The one-dimensional exponential model of Li–H

Four electrons on a continuous line repel by w(r) = exp(−r/3), in atomic units. Fixed nuclei of charges 3 and 1 at x = −2 and 2 attract each with v(x) = −3 exp(−|x + 2|/3) − exp(−|x − 2|/3). E is the lowest triplet. Nuclear repulsion is not included.

Bounds, including those on v, orbital energies and Onsager's cost, are rounded outwards (lower ones down, upper ones up). Gaps and the percentage recovered come from the printed numbers.

Cutting the line at ±17 with Neumann conditions can only lower E, and v ≥ −0.022 outside. With one, two, three or four electrons out there, their repulsion dropped and the rest bounded as below, the energy is at least −5.269 − 0.022 = −5.291, −4.351 − 2 × 0.022 = −4.395, −2.548 − 3 × 0.022 = −2.614 or −4 × 0.022 = −0.088. So a lower bound for |x| < 17 holds on the whole line, up to −5.291.

At the nuclei, v(−2) = −3 − exp(−4/3) = −3.264 and v(2) = −3 exp(−4/3) − 1 = −1.791. Inside the cuts, orbitals 1 to 5 have energies of at least −2.548, −1.809, −1.454, −1.116, −0.787. Dropping w gives E ≥ −2 × 2.548 − 1.809 − 1.454 = −8.359.

Onsager: w is positive definite, so the four electrons with countercharges 2 and 0.9 at −2 and 2 have energy ≥ 0, self-terms included. In place of their repulsion, v becomes −exp(−|x + 2|/3) − 0.1 exp(−|x − 2|/3), at a cost of ½(4 + 2² + 0.9²)w(0) + 1.8w(4) ≤ 4.880. The new levels inside the cuts give E ≥ −2 × 0.693 − 0.353 − 0.197 − 4.880 = −6.816, recovering 55% of w's effect (about 2.79).

A preliminary trial state gives E ≤ −5.56. Bazley's inequality w ≥ P[P(w + c)⁻¹P]⁻¹P − c holds for any projection P and shift c > 0. If P keeps the orbital products with energy under the cutoff −5.56 + 6c, all others stay at or above −5.56, and a finite matrix gives the bound. Projected singly, the pairs in the orbitals (1,1,2,3), even or odd under exchange, would trade means for harmonic means:
pair | number | ⟨w⟩ | 1/⟨1/(w + 0.02)⟩ − 0.02
(1,1) even | 1 | 0.763 | 0.724
(1,2) odd | 1.5 | 0.575 − 0.069 ≈ 0.506 | 0.455
(1,2) even | 0.5 | 0.575 + 0.069 ≈ 0.644 | 0.562
(1,3) odd | 1.5 | 0.458 − 0.028 ≈ 0.430 | 0.362
(1,3) even | 0.5 | 0.458 + 0.028 ≈ 0.486 | 0.373
(2,3) odd | 1 | 0.485 − 0.123 ≈ 0.362 | 0.277
First order is about −8.359 + 0.763 + 1.5 × 0.506 + 0.5 × 0.644 + 1.5 × 0.430 + 0.5 × 0.486 + 0.362 ≈ −5.265. The cutoff −5.44 keeps 186 triplets and gives −5.578. The best trial state's main configurations in the first eight orbitals have these uncertified weights.
orbitals | energy | in that matrix's lowest state | in the best trial state
(1,1,2,3) | −2 × 2.548 − 1.809 − 1.454 = −8.359 | 0.5634 | 0.5615
(1,1,2,5) | −2 × 2.548 − 1.809 − 0.787 = −7.692 | 0.1746 | 0.1743
(1,1,3,4) | −2 × 2.548 − 1.454 − 1.116 = −7.666 | 0.1213 | 0.1212
(1,1,2,4) | −2 × 2.548 − 1.809 − 1.116 = −8.021 | 0.0472 | 0.0467
(1,1,4,5) | −2 × 2.548 − 1.116 − 0.787 = −6.999 | 0.0289 | 0.0292
(1,1,3,5) | −2 × 2.548 − 1.454 − 0.787 = −7.337 | 0.0174 | 0.0180
(1,2,3,4) | −2.548 − 1.809 − 1.454 − 1.116 = −6.927 | 0.0125 | 0.0137
all others | – | 0.0347 | 0.0354

Rayleigh–Ritz with walls at ±17 gives upper bounds, and gaps are relative to w's effect, 2.79.
c | cutoff | Neumann states | lower | upper | gap | time
0.02 | −5.44 | 186 | −5.5774 | −5.5674 | 0.36% | 0.11 s
0.15 | −4.66 | 499 | −5.5728 | −5.5680 | 0.17% | 0.25 s
0.3 | −3.76 | 1334 | −5.5709 | −5.5683 | 0.093% | 1.1 s
At the fixed cutoff −4.66, c = 0.0075 gives −5.5744, c = 0.075 gives −5.5734, c = 0.15 gives −5.5728 and c = 0.165 gives only the omitted states' −4.66 − 6 × 0.165 = −5.65. Altogether −5.5709 ≤ E ≤ −5.5683.

Moving the two nuclei gives:
distance | nuclear repulsion | that plus E
3 | 3w(3) = 1.1036 | [−4.7193, −4.7155]
3.5 | 3w(3.5) = 0.9342 | [−4.7564, −4.7525]
4 | 3w(4) = 0.79079 | [−4.7802, −4.7775]
4.5 | 3w(4.5) = 0.6694 | [−4.7983, −4.7932]
5.5 | 3w(5.5) = 0.4796 | [−4.8146, −4.8092]
The total falls at each step outwards.